A few dressed operators in place of all of T1 and T2: two Ga–O π bonds and one lone pair of the molecule [O]=[GaH] with its O–Ga–H angle at 135°

The molecule GaHO (SMILES [O]=[GaH]), with its O–Ga–H angle set to 135°. It lies in the xy plane. Bond lengths in Å: O–Ga 1.62. We keep 6 electrons in 7 localized RHF/def2-SVP orbitals, and freeze the other 34. Filled in the mean field: 1 = sp(O), 2 = πz(O–Ga), 3 = π(O–Ga). Empty: 4 = πz*(O–Ga), 5 = π*(O–Ga), 6 = outer σ(O–Ga), 7 = outer πz(O–Ga). Outer orbitals lie beyond the valence shells.

H = Σ h_pq E_pq + ½ Σ (pq|rs)(E_pq E_rs − δ_qr E_ps), where E_pq = a_p†a_q + b_p†b_q, and a and b annihilate up and down electrons. Our bounds are for this finite model, defined by these rounded integrals, with h_pq = h_qp, (pq|rs) = (qp|rs) = (rs|pq) and all others zero. Repulsion integrals under 15 were replaced by their mean field. All energies are in millihartree.
h11 = −3872, h22 = −3330, h33 = −3189, h44 = −1691, h55 = −1896, h66 = −2000, h77 = −1897, h13 = −15, h15 = 15, h16 = 727, h24 = −684, h27 = 635, h35 = −805, h36 = 167, h47 = 551, h56 = 119
(11|11) = 860, (11|22) = 635, (11|33) = 595, (11|44) = 306, (11|55) = 355, (11|66) = 661, (11|77) = 566, (22|22) = 643, (22|33) = 553, (22|44) = 330, (22|55) = 350, (22|66) = 521, (22|77) = 559, (33|33) = 582, (33|44) = 311, (33|55) = 371, (33|66) = 497, (33|77) = 491, (44|44) = 318, (44|55) = 293, (44|66) = 278, (44|77) = 314, (55|55) = 345, (55|66) = 315, (55|77) = 328, (66|66) = 564, (66|77) = 482, (77|77) = 515
(12|12) = 75, (13|13) = 66, (14|14) = 20, (15|15) = 29, (16|16) = 143, (17|17) = 32, (23|23) = 29, (24|24) = 74, (26|26) = 23, (27|27) = 118, (35|35) = 106, (36|36) = 27, (45|45) = 17, (47|47) = 56, (67|67) = 48
(11|15) = −15, (11|16) = −210, (11|24) = 170, (11|27) = −160, (11|35) = 196, (11|36) = −43, (11|47) = −143, (11|56) = −29, (22|16) = −135, (22|24) = 149, (22|27) = −132, (22|35) = 151, (22|36) = −27, (22|47) = −134, (22|56) = −27, (33|16) = −123, (33|24) = 116, (33|27) = −108, (33|35) = 151, (33|36) = −28, (33|47) = −109, (33|56) = −33, (44|16) = −38, (44|27) = −33, (44|47) = −22, (55|16) = −54, (55|24) = 30, (55|27) = −45, (55|35) = 23, (55|47) = −38, (55|56) = −18, (66|13) = 16, (66|16) = −143, (66|24) = 122, (66|27) = −110, (66|35) = 143, (66|36) = −34, (66|47) = −106, (66|56) = −27, (77|16) = −125, (77|24) = 120, (77|27) = −117, (77|35) = 125, (77|36) = −26, (77|47) = −114, (77|56) = −24
(12|14) = 36, (12|17) = −33, (12|67) = 53, (13|15) = 41, (14|17) = −18, (14|67) = 25, (16|24) = −62, (16|27) = 97, (16|35) = −71, (16|36) = 26, (16|47) = 57, (16|56) = 17, (17|26) = 23, (17|67) = −20, (24|27) = −71, (24|35) = 71, (24|36) = −15, (24|47) = −55, (27|35) = −67, (27|36) = 21, (27|47) = 58, (35|36) = −20, (35|47) = −55

Can we bound the energy E of the lowest singlet to within 1 with a few well-chosen sums of cubic operators? The variational 2-RDM (two-electron reduced density matrix) lower bound, or bootstrap, is a semidefinite program. Its unknowns are the one- and two-body moments (expectation values), and it minimizes ⟨H⟩ under conditions that the true state meets. The moments that it finds, the minimizer, need not be those of any state. They can be taken real, and averaged over spin rotations and the changes of orbitals' signs that leave H unchanged. We start with the sum rules ⟨N⟩ = 6, ⟨E_pq N⟩ = 6⟨E_pq⟩ and ⟨S²⟩ = 0, and with ⟨O†O⟩ ≥ 0 for every O that removes two electrons (the P condition), adds two (Q) or moves one (G). The three-index conditions T1 and T2 are large, so we impose them only on a few chosen operators, such as eigenvectors of their matrices at the current minimizer. Each can give a separate inequality, or a row of a small matrix, which covers their combinations too. At each step we try further conditions, shortlist them by their results, and from that list keep the cheapest that meets the target, or else the cheapest that gains at least half as much as the best.

For orbital 1, say, α1 = a1†a1, β1 = b1†b1, α1′ = 1 − α1, n1 = E11, m1 = 2 − n1, S1 is its spin, and z1 and d1 project on zero and double occupation. A configuration lists the number of electrons in each orbital. The upper bound comes from a trial state, here the lowest singlet eigenvector, at −11995.27. Its main configurations, with their weights rounded down, are 2220000 91.8%, 2111100 2.5%, 2200200 1.4%, 2121000 0.81%, 2022000 0.79%, 2210100 0.51%. Numbers are computed in floating point unless they are called proved. Proved bounds are rounded outwards. Unproved energies and gains can be off by 1 in their last digit, as we round them so that they add up. Working uses the printed numbers, an expectation value given without working uses the unrounded moments, and a 0 may be a small number rounded.

Step 1. P, Q and G give −12000.80, which leaves a gap of 5.53. We show a few of the moments, rounded, in units of 10⁻⁴. We mostly pick ones that differ a lot from the trial state's, or that a test below depends on.
moment | meaning | trial state | minimizer
m1n6 | holes in sp(O) times electrons in outer σ(O–Ga) | 153 | 218
S2·S3 | spin correlation of πz(O–Ga) and π(O–Ga) | 15 | 57
S2·S5 | spin correlation of πz(O–Ga) and π*(O–Ga) | −16 | −60
S3·S4 | spin correlation of π(O–Ga) and πz*(O–Ga) | −16 | −55
E53 | an electron from π(O–Ga) to π*(O–Ga) | −518 | −533
E31² | a pair from sp(O) to π(O–Ga) | 52 | 93
E71E62 | electrons from sp(O) to outer πz(O–Ga) and from πz(O–Ga) to outer σ(O–Ga) | 155 | −90
Against the trial state, the minimizer changes the terms of H that move no electrons by +10.6. Among the others, it saves most on moving an electron from π(O–Ga) to π*(O–Ga) (−1.9), then two electrons from sp(O) and πz(O–Ga) to outer σ(O–Ga) and outer πz(O–Ga) (−1.9), then an electron from πz(O–Ga) to πz*(O–Ga) (−1.8).
With K = n4 + n5 + n6 + n7 electrons excited, ⟨K(K − 1)⟩/⟨K⟩ would be 1 for double excitations alone. It is 1.02 in the trial state and 1.24 in the minimizer, whose excitations come in larger bunches.

Erdahl's T1 condition is ⟨O†O + OO†⟩ ≥ 0 for any sum O of products of three annihilators. The three-body terms cancel. T2 is like T1, but for products of a creator followed by two annihilators.
We count one eigenvector for each spin multiplet, and mark the quartets with a star. T1's lowest eigenvalues are −34, −32, −28, −25, −25, −22, −21, −21, −20, −18, −16, −16, −13. T2's lowest eigenvalues are −58, −54, −54, −52, −46, −43, −42, −41, −40, −38, −38, −37, −37*. The lowest eigenvector of T2 begins 0.29 a2†b5a3 − 0.28 a5†b5a4 + 0.26 b5†b7b3 − 0.26 b5†b4b3 + 0.26 b2†b5b3. These terms carry 37% of its weight, and on their own give ⟨O†O + OO†⟩ = 76, so the small terms are what makes it negative.

To find the numbered tests, we scan thousands of simple three-index inequalities at the minimizer, and pick a few that it breaks, favouring short ones with a large estimated gain.

(1) This tests the amplitude for moving a pair from sp(O) to π(O–Ga) with the T1 operators u = a1b1a6, v = a2b2a6 and w = a3b3a6, writing (u,v) for ⟨u†v + vu†⟩.
(u,u) = ⟨α1β1α6 + α1′β1′α6′⟩ = ⟨α6 + α1′β1′ − α1′α6 − β1′α6⟩ = 71 + 48 − 68 − 41 = 10
(v,v) = ⟨α2β2α6 + α2′β2′α6′⟩ = ⟨α6 + α2′β2′ − α2′α6 − β2′α6⟩ = 71 + 160 − 18 − 20 = 193
(w,w) = ⟨α3β3α6 + α3′β3′α6′⟩ = ⟨α6 + α3′β3′ − α3′α6 − β3′α6⟩ = 71 + 201 − 26 − 23 = 223
(u,v) = ⟨a2†b2†b1a1⟩ = 38
(u,w) = ⟨a3†b3†b1a1⟩ = 46
(v,w) = ⟨a3†b3†b2a2⟩ = −52
For O = 5u − v − w, (O,O) = 25(10) + 193 + 223 − 10(38) − 10(46) + 2(−52) = −278, which is impossible. The trial state gives 133. Mixing in 278/411 ≈ 68% of the trial state would repair it, so alone it can close at most that much of the gap.

T2′ extends T2 by letting each of its two squares add its own single annihilators, on any of the same orbitals, to O. Braces limit O to some orbitals. Eigenvectors halfway to the trial state are taken at the mean of its moments and the minimizer's. Hastings's perturbative operators are [T, a_p] for empty p and [T†, a_p] for filled p, where T = ½ Σ (pi|qj) E_pi E_qj/(ε_i + ε_j − ε_p − ε_q), over filled i, j and empty p, q, has the double excitations of first-order perturbation theory, and ε is the diagonal of the Fock matrix.
A condition's cost is its number of Lagrange multipliers: one for an equation or inequality, and r(r + 1)/2 for each spin block with r rows, which makes 3724 for P, Q and G. Its gain is the rise in the bound when we add it and solve again.
To search for good orbitals for a type of condition, we estimate the gains of many choices, solve with up to three of the most promising, and list the best. Other candidates may just take the orbitals of a numbered test. In all we solve with 13 conditions, and list 12.
condition | cost | gain
lowest T2 eigenvector | 1 | 0.41
(1) alone | 1 | 0.17
11 lowest T1 eigenvectors as separate inequalities | 11 | 0.97
11 lowest T2 eigenvectors as separate inequalities | 11 | 1.25
22 lowest T2 eigenvectors as separate inequalities | 22 | 1.33
11 lowest T1 eigenvectors as one matrix | 66 | 1.25
11 lowest T1 eigenvectors halfway to the trial state as one matrix | 66 | 1.58
11 lowest T2 eigenvectors as one matrix | 66 | 1.39
22 lowest T1 eigenvectors as one matrix | 213 | 1.50
T1 on {1,3,5,6} | 220 | 0.63
T2′ on the commutators [H, a_p] | 231 | 0.00
T2′ on the perturbative operators | 231 | 0.23
We keep the 11 lowest T2 eigenvectors as separate inequalities, and the gap falls to 4.28.

Step 2.
moment | meaning | trial state | minimizer
m2 | holes in πz(O–Ga) | 702 | 772
n4 | electrons in πz*(O–Ga) | 599 | 678
m2n4 | holes in πz(O–Ga) times electrons in πz*(O–Ga) | 805 | 917
m2n7 | holes in πz(O–Ga) times electrons in outer πz(O–Ga) | 158 | 189
E53 | an electron from π(O–Ga) to π*(O–Ga) | −518 | −502

T1's lowest eigenvalues are −15, −15, −13, −13, −12, −10, −10, −8.6, −7.7, −7.7*, −7.4, −6.9, −6.0*. T2's lowest eigenvalues are −27, −25, −25, −24, −22, −21, −21, −20, −19, −18, −18, −17, −17. The lowest eigenvector of T2 begins 0.36 b5†b5b3 − 0.30 b3†b5b3 − 0.28 a5†b5a5 − 0.24 a3†b2a2 + 0.21 a5†b5a3. These terms carry 40% of its weight, and on their own give ⟨O†O + OO†⟩ = 1103.

(2) This tests the amplitude for moving an electron from πz*(O–Ga) to outer πz(O–Ga) with the T1 operators u = b1a2a7, v = b1a2a4 and w = a1a2b7.
(u,u) = ⟨β1α2α7 + β1′α2′α7′⟩ = ⟨α7 + β1′α2′ − β1′α7 − α2′α7⟩ = 59 + 20 − 17 − 59 = 3
(v,v) = ⟨β1α2α4 + β1′α2′α4′⟩ = ⟨α4 + β1′α2′ − β1′α4 − α2′α4⟩ = 339 + 20 − 13 − 332 = 14
(w,w) = ⟨α1α2β7 + α1′α2′β7′⟩ = ⟨β7 + α1′α2′ − α1′β7 − α2′β7⟩ = 59 + 14 − 17 − 35 = 21
(u,v) = ⟨a7†a4 − a7†a4β1′ − a7†a4α2′⟩ = −78 − (−12) − (−78) = 12
(u,w) = ⟨−a1†b7†b1a7⟩ = 6
(v,w) = ⟨−a1†b7†b1a4⟩ = −4
For O = 3u − 2v − w, (O,O) = 9(3) + 4(14) + 21 − 12(12) − 6(6) + 4(−4) = −92, which is impossible. The trial state gives 38. So alone it can close at most 92/130 ≈ 71% of the gap.

We solve with 11 conditions, and list 10.
condition | cost | gain
(2) alone | 1 | 0.04
11 lowest T1 eigenvectors as separate inequalities | 11 | 0.35
11 lowest T2 eigenvectors as separate inequalities | 11 | 0.56
22 lowest T1 eigenvectors as separate inequalities | 22 | 0.38
22 lowest T2 eigenvectors as separate inequalities | 22 | 0.60
11 lowest T1 eigenvectors halfway to the trial state as one matrix | 48 | 0.50
11 lowest T1 eigenvectors as one matrix | 56 | 0.47
11 lowest T2 eigenvectors as one matrix | 66 | 0.61
T1 on {1,3,5,6} | 220 | 0.20
11 lowest T2 eigenvectors in one matrix with those kept | 253 | 0.78
We keep the 11 lowest T2 eigenvectors as separate inequalities, and the gap falls to 3.72.

Step 3. The unit is now 10⁻⁵.
moment | meaning | trial state | minimizer
m2 | holes in πz(O–Ga) | 7023 | 7777
n4 | electrons in πz*(O–Ga) | 5994 | 6949
m1n7 | holes in sp(O) times electrons in outer πz(O–Ga) | 355 | 579
m2n7 | holes in πz(O–Ga) times electrons in outer πz(O–Ga) | 1583 | 1841
E42E53 | electrons from πz(O–Ga) to πz*(O–Ga) and from π(O–Ga) to π*(O–Ga) | −30028 | −31548

T1's lowest eigenvalues are −99, −90, −88, −80, −70, −68, −63, −61, −49, −47, −44, −43*, −41. T2's lowest eigenvalues are −189, −177, −159, −158, −155, −146, −140, −135, −135, −124, −120, −116, −113. The lowest eigenvector of T2 begins 0.26 b2†b4b2 − 0.25 b5†b5b2 − 0.24 b5†b4b3 − 0.17 a5†a5b2 − 0.17 a2†b5a3. These terms carry 25% of its weight, and on their own give ⟨O†O + OO†⟩ = 7221.

(3) This tests the amplitude for moving an electron from πz*(O–Ga) to outer πz(O–Ga) with the T1 operators u = b1a2a7, v = b1a2a4 and w = a1a2b7.
(u,u) = ⟨β1α2α7 + β1′α2′α7′⟩ = ⟨α7 + β1′α2′ − β1′α7 − α2′α7⟩ = 576 + 203 − 172 − 575 = 32
(v,v) = ⟨β1α2α4 + β1′α2′α4′⟩ = ⟨α4 + β1′α2′ − β1′α4 − α2′α4⟩ = 3475 + 203 − 110 − 3339 = 229
(w,w) = ⟨α1α2β7 + α1′α2′β7′⟩ = ⟨β7 + α1′α2′ − α1′β7 − α2′β7⟩ = 576 + 161 − 172 − 346 = 219
(u,v) = ⟨a7†a4 − a7†a4β1′ − a7†a4α2′⟩ = −760 − (−116) − (−766) = 122
(u,w) = ⟨−a1†b7†b1a7⟩ = 54
(v,w) = ⟨−a1†b7†b1a4⟩ = −35
For O = 5u − 2v − w, (O,O) = 25(32) + 4(229) + 219 − 20(122) − 10(54) + 4(−35) = −1185, which is impossible. The trial state gives 1169.

Three sets in braces give the orbitals for each of O's three factors.
We solve with 12 conditions, and list 10.
condition | cost | gain
lowest T1 eigenvector | 1 | 0.09
(3) with any coefficients | 6 | 0.02
11 lowest T1 eigenvectors as separate inequalities | 11 | 0.25
11 lowest T2 eigenvectors as separate inequalities | 11 | 0.40
11 lowest T1 eigenvectors halfway to the trial state as one matrix | 48 | 0.51
11 lowest T1 eigenvectors as one matrix | 66 | 0.47
11 lowest T2 eigenvectors as one matrix | 66 | 0.54
11 lowest T2 eigenvectors halfway to the trial state as one matrix | 66 | 0.70
T2 on {1,5,6}†{2,7}{4,7} | 276 | 0.04
11 lowest T2 eigenvectors in one matrix with those kept | 561 | 0.85
We keep the 11 lowest T1 eigenvectors halfway to the trial state as one matrix, and the gap falls to 3.21.

Step 4. The unit is now 10⁻⁴.
moment | meaning | trial state | minimizer
m2 | holes in πz(O–Ga) | 702 | 746
n4 | electrons in πz*(O–Ga) | 599 | 647
z1 | sp(O) empty | 28 | 40
S1·S7 | spin correlation of sp(O) and outer πz(O–Ga) | 6 | 9
E42E53 | electrons from πz(O–Ga) to πz*(O–Ga) and from π(O–Ga) to π*(O–Ga) | −3003 | −3095
Against the trial state, the minimizer changes the terms of H that move no electrons by +5.6. Among the others, it saves most on moving two electrons from πz(O–Ga) and π(O–Ga) to πz*(O–Ga) and π*(O–Ga) (−1.3), then an electron from πz(O–Ga) to πz*(O–Ga) (−1.1), then two electrons from sp(O) and πz(O–Ga) to outer σ(O–Ga) and outer πz(O–Ga) (−1.1).

T1's lowest eigenvalues are −10, −8.9, −6.8, −6.5, −6.1, −5.7, −5.1, −4.7, −4.5, −3.8, −3.7, −3.5*, −2.9*. T2's lowest eigenvalues are −20, −19, −19, −17, −17, −15, −14, −14, −13, −13, −12, −12*, −12. The lowest eigenvector of T2 begins 0.30 a5†b4a3 − 0.29 a2†a4b2 + 0.28 b5†b4b3 + 0.26 b5†b5b2 + 0.24 a5†a5b2. These terms carry 38% of its weight, and on their own give ⟨O†O + OO†⟩ = 124.

(4) This tests the spins and occupations of sp(O), outer σ(O–Ga) and outer πz(O–Ga) with the T2 operators u = b1†a1a6, v = b7†a6a7 and w = b7†a1a7.
(u,u) = ⟨α1β1′α6 + α1′β1α6′⟩ = ⟨α1′ − α1′β1′ − α1′α6 + β1′α6⟩ = 71 − 40 − 60 + 28 = −1, which is already impossible
(v,v) = ⟨α6α7β7′ + α6′α7′β7⟩ = ⟨β7 + α6α7 − α6β7 − α7β7⟩ = 57 + 7 − 15 − 20 = 29
(w,w) = ⟨α1α7β7′ + α1′α7′β7⟩ = ⟨α7 − α1′α7 + α1′β7 − α7β7⟩ = 57 − 10 + 17 − 20 = 44
(u,v) = ⟨a1†b7†b1a7⟩ = −6
(u,w) = ⟨−a6†b7†b1a7⟩ = −4
(v,w) = ⟨a6†a1α7 − a6†a1β7⟩ = 4 − 8 = −4
For O = 9u + 2v + w, (O,O) = 81(−1) + 4(29) + 44 + 36(−6) + 18(−4) + 4(−4) = −225, which is impossible. The trial state gives 268. So alone it can close at most 225/493 ≈ 46% of the gap.

We solve with 12 conditions, and list 10.
condition | cost | gain
lowest T1 eigenvector | 1 | 0.03
lowest T2 eigenvector | 1 | 0.08
(4) alone | 1 | 0.02
11 lowest T1 eigenvectors as separate inequalities | 11 | 0.13
11 lowest T2 eigenvectors as separate inequalities | 11 | 0.32
11 lowest T1 eigenvectors as one matrix | 66 | 0.17
11 lowest T2 eigenvectors as one matrix | 66 | 0.51
11 lowest T1 eigenvectors in one matrix with those kept | 213 | 0.28
T2 on {1,3,6}†{1,6}{2,7} | 378 | 0.09
11 lowest T2 eigenvectors in one matrix with those kept | 561 | 0.72
We keep the 11 lowest T2 eigenvectors as one matrix, and the gap falls to 2.70.

Step 5.
moment | meaning | trial state | minimizer
m2 | holes in πz(O–Ga) | 702 | 788
n4 | electrons in πz*(O–Ga) | 599 | 683
S2·S5 | spin correlation of πz(O–Ga) and π*(O–Ga) | −16 | −40
E42 | an electron from πz(O–Ga) to πz*(O–Ga) | −808 | −892
E53 | an electron from π(O–Ga) to π*(O–Ga) | −518 | −423

T1's lowest eigenvalues are −9.7, −7.5, −6.8, −6.5, −5.9, −5.4, −4.2, −3.9, −3.5, −3.2*, −3.1*, −3.0, −3.0. T2's lowest eigenvalues are −21, −15, −13, −13, −12*, −12, −11, −11, −11, −11, −10, −9.6, −9.4. The lowest eigenvector of T2 begins 0.40 a2†b5a3 + 0.40 b2†b5b3 − 0.30 a2†b2a2 + 0.28 a3†b3a2 − 0.24 a3†a3b2. These terms carry 55% of its weight, and on their own give ⟨O†O + OO†⟩ = 90.

condition | cost | gain
11 lowest T1 eigenvectors as separate inequalities | 11 | 0.07
11 lowest T2 eigenvectors as separate inequalities | 11 | 0.15
22 lowest T1 eigenvectors as separate inequalities | 22 | 0.07
11 lowest T1 eigenvectors as one matrix | 48 | 0.09
11 lowest T2 eigenvectors as one matrix | 56 | 0.20
T2 on {1,6}†{1,6}{2,7} | 172 | 0.00
11 lowest T1 eigenvectors in one matrix with those kept | 181 | 0.17
22 lowest T2 eigenvectors as one matrix | 181 | 0.32
11 lowest T2 eigenvectors in one matrix with those kept | 947 | 0.46
We keep the 22 lowest T2 eigenvectors as one matrix, and the gap falls to 2.38.

Step 6.
moment | meaning | trial state | minimizer
d6 | outer σ(O–Ga) doubly occupied | 24 | 28
m3 | holes in π(O–Ga) | 718 | 750
S1·S6 | spin correlation of sp(O) and outer σ(O–Ga) | −48 | −50
S4·S5 | spin correlation of πz*(O–Ga) and π*(O–Ga) | 15 | 8
E53² | a pair from π(O–Ga) to π*(O–Ga) | −2291 | −2379

T1's lowest eigenvalues are −4.5, −4.5, −3.2, −3.0, −2.5*, −2.5, −2.2, −1.9, −1.5, −1.4, −1.2*, −0.7, −0.7*. T2's lowest eigenvalues are −9.6, −8.2, −8.1, −7.4, −7.1, −7.0, −6.5, −6.3, −5.9, −5.9, −5.4, −5.4*, −5.3*. The lowest eigenvector of T2 begins 0.45 b5†b5b3 − 0.33 a3†a5b3 − 0.27 b3†b5b3 + 0.25 a5†a5b3 + 0.20 a5†b5a3. These terms carry 49% of its weight, and on their own give ⟨O†O + OO†⟩ = 990.

(5) This tests the amplitude for moving an electron from sp(O) to π(O–Ga) with the T2 operators u = b6†a1a6, v = b6†a3a6 and w = b7†a2a6.
(u,u) = ⟨α1α6β6′ + α1′α6′β6⟩ = ⟨α6 − α1′α6 + α1′β6 − α6β6⟩ = 64 − 58 + 25 − 28 = 3
(v,v) = ⟨α3α6β6′ + α3′α6′β6⟩ = ⟨α6 − α3′α6 + α3′β6 − α6β6⟩ = 64 − 14 + 12 − 28 = 34
(w,w) = ⟨α2α6β7′ + α2′α6′β7⟩ = ⟨α6 − α2′α6 + α2′β7 − α6β7⟩ = 64 − 15 + 29 − 13 = 65
(u,v) = ⟨a3†a1α6 − a3†a1β6⟩ = −12 − (−3) = −9
(u,w) = ⟨−a1†b7†b6a2⟩ = 11
(v,w) = ⟨−a3†b7†b6a2⟩ = 1
For O = 7u + 2v − w, (O,O) = 49(3) + 4(34) + 65 + 28(−9) − 14(11) − 4(1) = −62, which is impossible. The trial state gives 92.

condition | cost | gain
lowest T2 eigenvector | 1 | 0.05
(5) with any coefficients | 6 | 0.01
11 lowest T1 eigenvectors as separate inequalities | 11 | 0.04
11 lowest T2 eigenvectors as separate inequalities | 11 | 0.14
8 lowest T1 eigenvectors halfway to the trial state as one matrix | 24 | 0.05
11 lowest T1 eigenvectors as one matrix | 48 | 0.06
11 lowest T2 eigenvectors as one matrix | 66 | 0.22
T2 on {1,6}†{1,6}{2,7} | 172 | 0.00
11 lowest T1 eigenvectors in one matrix with those kept | 181 | 0.11
11 lowest T2 eigenvectors in one matrix with those kept | 1963 | 0.57
We keep the 11 lowest T2 eigenvectors in one matrix with those kept, and the gap falls to 1.81.

We stop here, at our limit of six steps.

These six additions cost 2280, and fall short of the target. Leaving out each addition in turn would lose 0.00, 0.00, 0.51, 0.00, 0.00 and 0.57. For comparison, P, Q and G would leave 2.85 with all of T1 at a cost of 6958, or 0.22 with all of T2′ at a cost of 74781.

For the conditions that we kept, the Lagrange multipliers write H as a constant plus terms with nonnegative expectation values (a sum-of-squares certificate, too long to print). Rounding them and the trial state, checking in exact arithmetic and rounding the result outwards proves −11997.08 ≤ E ≤ −11995.26.
Evaluating the certificate in the trial state shows where the remaining gap is, rounded so as to add up: 0.28 in P, 0.04 in Q, 0.53 in G, 0.25 in step 3's addition and 0.71 in step 6's addition. The other conditions have under 0.01 each.